Which of P, Q, G, T1 and T2 are needed: 8 electrons in 7 orbitals of cyanamide with its N1–C–N3 angle at 160°

Cyanamide (CH₂N₂, SMILES NC#N, with its heavy atoms numbered from the left), with its N1–C–N3 angle set to 160°. Its heavy atoms lie in the xy plane. Bond lengths in Å: N1–C 1.32; C–N3 1.15. We keep 8 electrons in 7 atom-centred combinations of RHF/6-31G orbitals, and freeze the other 14. They are 1 = sp(N1→C), 2 = sp(C→N1), 3 = sp(N1), 4 = p(C), 5 = p(N3), 6 = pz(C), 7 = pz(N3).

H = Σ h_pq E_pq + ½ Σ (pq|rs)(E_pq E_rs − δ_qr E_ps), where E_pq = a_p†a_q + b_p†b_q, and a and b annihilate up and down electrons. Our bounds are for this finite model, defined by these rounded integrals, with h_pq = h_qp, (pq|rs) = (qp|rs) = (rs|pq) and all others zero. Repulsion integrals under 3 were replaced by their mean field. All energies are in millihartree.
h11 = −3754, h22 = −3706, h33 = −3245, h44 = −3354, h55 = −2857, h66 = −3341, h77 = −2866, h12 = −616, h13 = −127, h14 = −97, h15 = 21, h23 = −22, h24 = −34, h25 = −24, h34 = −112, h35 = −12, h45 = −147, h67 = −146
(11|11) = 983, (11|22) = 572, (11|33) = 694, (11|44) = 412, (11|55) = 235, (11|66) = 417, (11|77) = 241, (22|22) = 841, (22|33) = 419, (22|44) = 643, (22|55) = 330, (22|66) = 641, (22|77) = 331, (33|33) = 720, (33|44) = 333, (33|55) = 209, (33|66) = 332, (33|77) = 212, (44|44) = 657, (44|55) = 377, (44|66) = 579, (44|77) = 368, (55|55) = 744, (55|66) = 366, (55|77) = 667, (66|66) = 643, (66|77) = 376, (77|77) = 745
(12|12) = 15, (13|13) = 68, (14|14) = 3, (23|23) = 5, (24|24) = 86, (26|26) = 86, (34|34) = 4, (45|45) = 6, (46|46) = 35, (57|57) = 38, (67|67) = 6
(11|12) = −3, (11|13) = 22, (11|14) = 20, (11|24) = 16, (11|25) = −5, (11|35) = 13, (11|45) = −12, (11|67) = −15, (22|12) = 25, (22|13) = 13, (22|14) = 7, (22|23) = −22, (22|24) = 6, (22|25) = −4, (22|35) = 3, (22|45) = −19, (22|67) = −19, (33|12) = −16, (33|13) = 37, (33|14) = 13, (33|23) = 12, (33|24) = 18, (33|25) = −4, (33|35) = 12, (33|45) = −8, (33|67) = −10, (44|12) = 6, (44|13) = 12, (44|23) = −14, (44|24) = −9, (44|34) = −10, (44|45) = −7, (44|67) = −8, (55|13) = 9, (55|14) = −5, (55|15) = 4, (55|23) = −4, (55|24) = 15, (55|25) = −3, (55|34) = −11, (55|35) = 11, (55|45) = −13, (55|67) = −13, (66|12) = 6, (66|13) = 12, (66|23) = −14, (66|24) = 4, (66|34) = −8, (66|45) = −7, (66|67) = −8, (77|13) = 9, (77|14) = −5, (77|15) = 3, (77|23) = −4, (77|24) = 13, (77|25) = −3, (77|34) = −10, (77|35) = 10, (77|45) = −12, (77|67) = −14
(12|34) = 4, (13|14) = 6, (13|24) = 20, (13|25) = −3, (13|34) = 3, (14|24) = 5, (16|26) = 3, (23|24) = 8, (24|25) = −10, (26|27) = −9, (26|46) = −7, (45|67) = 4, (46|57) = 5

We want the energy E of the lowest singlet to within 1. In which order should the standard conditions be added, and which make others redundant? The variational 2-RDM (two-electron reduced density matrix) lower bound, or bootstrap, is a semidefinite program. Its unknowns are the one- and two-body moments (expectation values), and it minimizes ⟨H⟩ under conditions that the true state meets. The moments that it finds, the minimizer, need not be those of any state. They can be taken real, and averaged over spin rotations and the changes of orbitals' signs that leave H unchanged. They obey the sum rules ⟨N⟩ = 8, ⟨E_pq N⟩ = 8⟨E_pq⟩ and ⟨S²⟩ = 0, with ⟨b_p†a_q S₊⟩ = 0 since S₊ = Σ a_p†b_p annihilates a singlet. The usual conditions are ⟨O†O⟩ ≥ 0 for every O that removes two electrons (the P condition), adds two (Q) or moves one (G), and each splits into a singlet and a triplet block by the spin of O. We start with P alone. We leave aside doublet T2, which is by far the largest block. At each step we try several further conditions, and keep the cheapest that meets the target, or else the cheapest that gains at least nine tenths as much as the best.

For orbital 1, say, α1 = a1†a1, β1 = b1†b1, α1′ = 1 − α1, n1 = E11, m1 = 2 − n1, q1 = n1 − 1, S1 is its spin, and z1 and s1 project on zero and single occupation. A configuration lists the number of electrons in each orbital. The upper bound comes from a trial state, here the lowest singlet eigenvector, at −16707.877. Its main configurations, with their weights rounded down, are 1121111 19.2%, 2021111 8.2%, 1120211 7.2%, 0221111 6.4%, 1121102 6.1%, 1121120 4.0%. Numbers are computed in floating point unless they are called proved. Proved bounds are rounded outwards. Unproved energies and gains can be off by 1 in their last digit, as we round them so that they add up. Working uses the printed numbers, an expectation value given without working uses the unrounded moments, and a 0 may be a small number rounded.

Step 1. P alone gives −21583.107, which leaves a gap of 4875.230. We show a few of the moments, rounded, in units of 10⁻³. We mostly pick ones that differ a lot from the trial state's, or that a test below depends on.
moment | meaning | trial state | minimizer
s1 | sp(N1→C) singly occupied | 560 | 2975
q1m3 | excess electrons in sp(N1→C) times holes in sp(N1) | 41 | 4025
q1q2 | excess electrons in sp(N1→C) times excess electrons in sp(C→N1) | −437 | −2913
q1q5 | excess electrons in sp(N1→C) times excess electrons in p(N3) | 14 | 13814
S1·S5 | spin correlation of sp(N1→C) and p(N3) | 10 | −2098
E21 | an electron from sp(N1→C) to sp(C→N1) | 981 | 1668
E21m3 | an electron from sp(N1→C) to sp(C→N1), times holes in sp(N1) | 151 | 3333
Against the trial state, the minimizer changes the terms of H that move no electrons by −4424.67. Among the others, it saves most on moving an electron from sp(N1→C) to sp(C→N1) (−816.90).

To find the numbered tests, we scan thousands of simple inequalities at the minimizer, and pick a few that it breaks, favouring short ones with a large estimated gain.

(1) This tests the amplitude for moving an electron from sp(N1→C) to sp(C→N1) with the Q operators u = b1†b3† and v = b2†b3†.
⟨u†u⟩ = ⟨β1′β3′⟩ = ⟨¼ m3 − ¼ q1m3 + ⅓ S1·S3⟩ = ¼(1927) − ¼(4025) + ⅓(−1) ≈ −525, which is already impossible
⟨v†v⟩ = ⟨β2′β3′⟩ = ⟨¼ m3 − ¼ q2m3 + ⅓ S2·S3⟩ = ¼(1927) − ¼(−53) + ⅓(0) = 495
⟨u†v⟩ = ⟨−b2†b1β3′⟩ = ⟨−⅙ E21m3 − ⅙ E23E31⟩ = −⅙(3333) − ⅙(1667) ≈ −833
For O = 2u + v, ⟨O†O⟩ = 4(−525) + 495 + 4(−833) = −4937, which is impossible. The trial state gives 18.

(2) An orbital that is empty or doubly occupied acts as a spin ½ (Anderson's pseudospin), which adding a pair flips. W = ¼[(n1 − 1)(n2 − 1) − (E12² + E21²)] is a product of the pseudospins of sp(N1→C) and sp(C→N1). It is ¼ or −¾ if neither is singly occupied, and otherwise 0. So W ≥ −¾(1 − s1).
⟨¾(1 − s1) + W⟩ = ⟨¾ − ¾ s1 + ¼ q1q2 − ½ E21²⟩ = 750 − ¾(2975) + ¼(−2913) − ½(−2) = −2208.5, which is impossible. The trial state gives 8.4.

Erdahl's T1 condition is ⟨O†O + OO†⟩ ≥ 0 for any sum O of products of three annihilators. The three-body terms cancel. T2 is like T1, but for products of a creator followed by two annihilators. Doublet or quartet limits O to that spin.
A condition's cost is its number of Lagrange multipliers: one for an equation or inequality, and r(r + 1)/2 for each spin block with r rows, which makes 3724 for P, Q and G. Its least eigenvalue is that of its matrix at the current minimizer, in the moments' units, with a row for each distinct product of operators. Its gain is the rise in the bound when we add it and solve again.
condition | cost | least eigenvalue | gain
singlet Q | 406 | −2998 | 3511.483
triplet Q | 231 | −1000 | 2915.925
singlet G | 1225 | −11993 | 4838.783
triplet G | 1225 | −5996 | 3929.245
doublet T1 | 6328 | −2999 | 4090.867
quartet T1 | 630 | −1000 | 2848.443
quartet T2 | 10878 | −5996 | 4450.882
We keep singlet G, and the gap falls to 36.447.

Step 2.
moment | meaning | trial state | minimizer
q1 | excess electrons in sp(N1→C) | 78 | 91
s1 | sp(N1→C) singly occupied | 560 | 617
S1·S2 | spin correlation of sp(N1→C) and sp(C→N1) | −418 | −477
S3·S4 | spin correlation of sp(N1) and p(C) | −55 | −86
E43 | an electron from sp(N1) to p(C) | 393 | 417

(3) An odd number of electrons in sp(C→N1) leaves a net spin. With Y = q2 and T = 2 S1 + S2, Y + 2Tz is odd, so its square is at least 1, and averaging over rotations gives 3Y² + 4T² ≥ 3.
⟨Y²⟩ = ⟨1 − s2⟩ = 1000 − 614 = 386
⟨T²⟩ = ⟨3 s1 + ¾ s2 + 4 S1·S2⟩ = 3(617) + ¾(614) + 4(−477) = 403.5
⟨3Y² + 4T² − 3⟩ = 3(386) + 4(403.5) − 3000 = −228, which is impossible. The trial state gives 40.

(4) This tests a diagonal element of Q on sp(N1→C) and sp(C→N1), with u = b1†b2†.
⟨u†u⟩ = ⟨β1′β2′⟩ = ⟨¼ − ¼ q1 − ¼ q2 + ¼ q1q2 + ⅓ S1·S2⟩ = 250 − ¼(91) − ¼(−71) + ¼(−376) + ⅓(−477) = −8, which is impossible. The trial state gives 0.9.

condition | cost | least eigenvalue | gain
singlet Q | 406 | −52 | 15.943
triplet Q | 231 | −9.8 | 8.761
triplet G | 1225 | −50 | 18.937
doublet T1 | 6328 | −54 | 25.689
quartet T1 | 630 | −10 | 7.666
quartet T2 | 10878 | −64 | 29.358
We keep quartet T2, and the gap falls to 7.089.

Step 3. The unit is now 10⁻⁴.
moment | meaning | trial state | minimizer
q1 | excess electrons in sp(N1→C) | 781 | 837
z3 | sp(N1) empty | 28 | −15
S1·S6 | spin correlation of sp(N1→C) and pz(C) | −166 | −271
S2·S7 | spin correlation of sp(C→N1) and pz(N3) | −167 | −270
E43 | an electron from sp(N1) to p(C) | 3933 | 4008

(5) This tests the amplitude for moving an electron from sp(N1) to p(C) with the Q operators u = a3†b3†, v = a3†b4† and w = a1†b1†.
⟨u†u⟩ = ⟨α3′β3′⟩ = ⟨z3⟩ = −15, which is already impossible
⟨v†v⟩ = ⟨α3′β4′⟩ = ⟨¼ m3 − ¼ m3q4 − ⅓ S3·S4⟩ = ¼(1699) − ¼(842) − ⅓(−623) ≈ 422
⟨w†w⟩ = ⟨α1′β1′⟩ = ⟨½ − ½ q1 − ½ s1⟩ = 5000 − ½(837) − ½(5635) = 1764
⟨u†v⟩ = ⟨−b4†b3α3′⟩ = ⟨−½ E43m3⟩ = −½(168) = −84
⟨u†w⟩ = ⟨a1†b1†b3a3⟩ = ⟨½ E13²⟩ = ½(−181) = −90.5
⟨v†w⟩ = ⟨a1†b1†b4a3⟩ = ⟨½ E13E14⟩ = ½(−8) = −4
For O = 14u + 3v + w, ⟨O†O⟩ = 196(−15) + 9(422) + 1764 + 84(−84) + 28(−90.5) + 6(−4) = −6992, which is impossible. The trial state gives 686.

(6) X = q1 + q2, the electrons in sp(N1→C) and sp(C→N1) less 2, takes integer values, so X² ≥ X.
⟨X⟩ = ⟨q1 + q2⟩ = 837 + (−738) = 99
⟨X²⟩ = ⟨2 − s1 − s2 + 2 q1q2⟩ = 20000 − 5635 − 5633 + 2(−4328) = 76
⟨½X(X − 1)⟩ = ½(76) − ½(99) = −11.5, which is impossible. The trial state gives 12.7.

condition | cost | least eigenvalue | gain
singlet Q | 406 | −57 | 3.128
triplet Q | 231 | −7.2 | 0.361
triplet G | 1225 | −37 | 2.340
doublet T1 | 6328 | −19 | 1.079
quartet T1 | 630 | −5.9 | 0.075
The last addition has cut the gain of triplet Q from 8.761 to 0.361. We keep singlet Q, and the gap falls to 3.961.

Step 4.
moment | meaning | trial state | minimizer
S1·S6 | spin correlation of sp(N1→C) and pz(C) | −166 | −253
S2·S6 | spin correlation of sp(C→N1) and pz(C) | 157 | 241
S2·S7 | spin correlation of sp(C→N1) and pz(N3) | −167 | −254
E13² | a pair from sp(N1) to sp(N1→C) | −150 | −199
E62² | a pair from sp(C→N1) to pz(C) | −64 | −92
Against the trial state, the minimizer changes the terms of H that move no electrons by −8.75. Among the others, it saves most on moving a pair from sp(N1) to sp(N1→C) (−0.33), then a pair from sp(C→N1) to pz(C) (−0.25), then two electrons from p(C) and pz(C) to p(N3) and pz(N3) (−0.20).

condition | cost | least eigenvalue | gain
triplet Q | 231 | −3.3 | 0.046
triplet G | 1225 | −12 | 0.357
doublet T1 | 6328 | −8.1 | 0.528
quartet T1 | 630 | −2.0 | 0.018
We keep doublet T1, and the gap falls to 3.433.

Step 5.
moment | meaning | trial state | minimizer
S1·S6 | spin correlation of sp(N1→C) and pz(C) | −166 | −232
S2·S7 | spin correlation of sp(C→N1) and pz(N3) | −167 | −233
E62² | a pair from sp(C→N1) to pz(C) | −64 | −92
E21m3 | an electron from sp(N1→C) to sp(C→N1), times holes in sp(N1) | 1507 | 1531
E23E31 | electrons from sp(N1) to sp(C→N1) and from sp(N1→C) to sp(N1) | 766 | 783

(7) This tests the amplitude for moving an electron from sp(N1→C) to sp(C→N1) with the Q operators u = b2†b3†, v = b1†b3† and w = b2†b4†.
⟨u†u⟩ = ⟨β2′β3′⟩ = ⟨¼ m3 − ¼ q2m3 + ⅓ S2·S3⟩ = ¼(1614) − ¼(−391) + ⅓(−29) ≈ 492
⟨v†v⟩ = ⟨β1′β3′⟩ = ⟨¼ m3 − ¼ q1m3 + ⅓ S1·S3⟩ = ¼(1614) − ¼(436) + ⅓(22) ≈ 302
⟨w†w⟩ = ⟨β2′β4′⟩ = ⟨¼ − ¼ q2 − ¼ q4 + ¼ q2q4 + ⅓ S2·S4⟩ = 2500 − ¼(−760) − ¼(−205) + ¼(−269) + ⅓(154) ≈ 2725
⟨u†v⟩ = ⟨−b2†b1β3′⟩ = ⟨−⅙ E21m3 − ⅙ E23E31⟩ = −⅙(1531) − ⅙(783) ≈ −386
⟨u†w⟩ = ⟨−b4†b3 + b4†b3β2⟩ = ⟨−⅓ E43 + ⅙ E43q2 − ⅙ E23E42⟩ = −⅓(3939) + ⅙(−608) − ⅙(−1672) ≈ −1136
⟨v†w⟩ = ⟨b2†b4†b3b1⟩ = ⟨⅙ E21E43 − ⅙ E41E23⟩ = ⅙(3365) − ⅙(−1765) = 855
For O = 17u + 13v + 3w, ⟨O†O⟩ = 289(492) + 169(302) + 9(2725) + 442(−386) + 102(−1136) + 78(855) = −2043, which is impossible. The trial state gives 267.

condition | cost | least eigenvalue | gain
triplet Q | 231 | −5.5 | 0.145
triplet G | 1225 | −12 | 0.425
quartet T1 | 630 | −2.8 | 0.043
The last addition has raised the gain of triplet Q from 0.046 to 0.145. We keep triplet G, and the gap falls to 3.008.

We stop here, at our limit of five steps.

The bound falls short of the target.

T2′ extends T2 by letting each of its two squares add its own single annihilators, on any of the same orbitals, to O.
We are left with singlet P, triplet P, singlet G, quartet T2, singlet Q, doublet T1 and triplet G, which cost 20699 and leave 3.008. For comparison, P, Q and G leave 8.550, and all nine blocks leave 2.941. Adding all of T2′ to those, at a cost of 74781, would leave 0.876.

For the conditions that we kept, the Lagrange multipliers write H as a constant plus terms with nonnegative expectation values (a sum-of-squares certificate, too long to print). Rounding them and the trial state, checking in exact arithmetic and rounding the result outwards proves −16710.886 ≤ E ≤ −16707.876.
Evaluating the certificate in the trial state shows where the remaining gap is, rounded so as to add up: 0.040 in singlet P, 1.454 in singlet G, 0.620 in quartet T2, 0.228 in singlet Q, 0.400 in doublet T1 and 0.266 in triplet G. The other condition has under 0.001.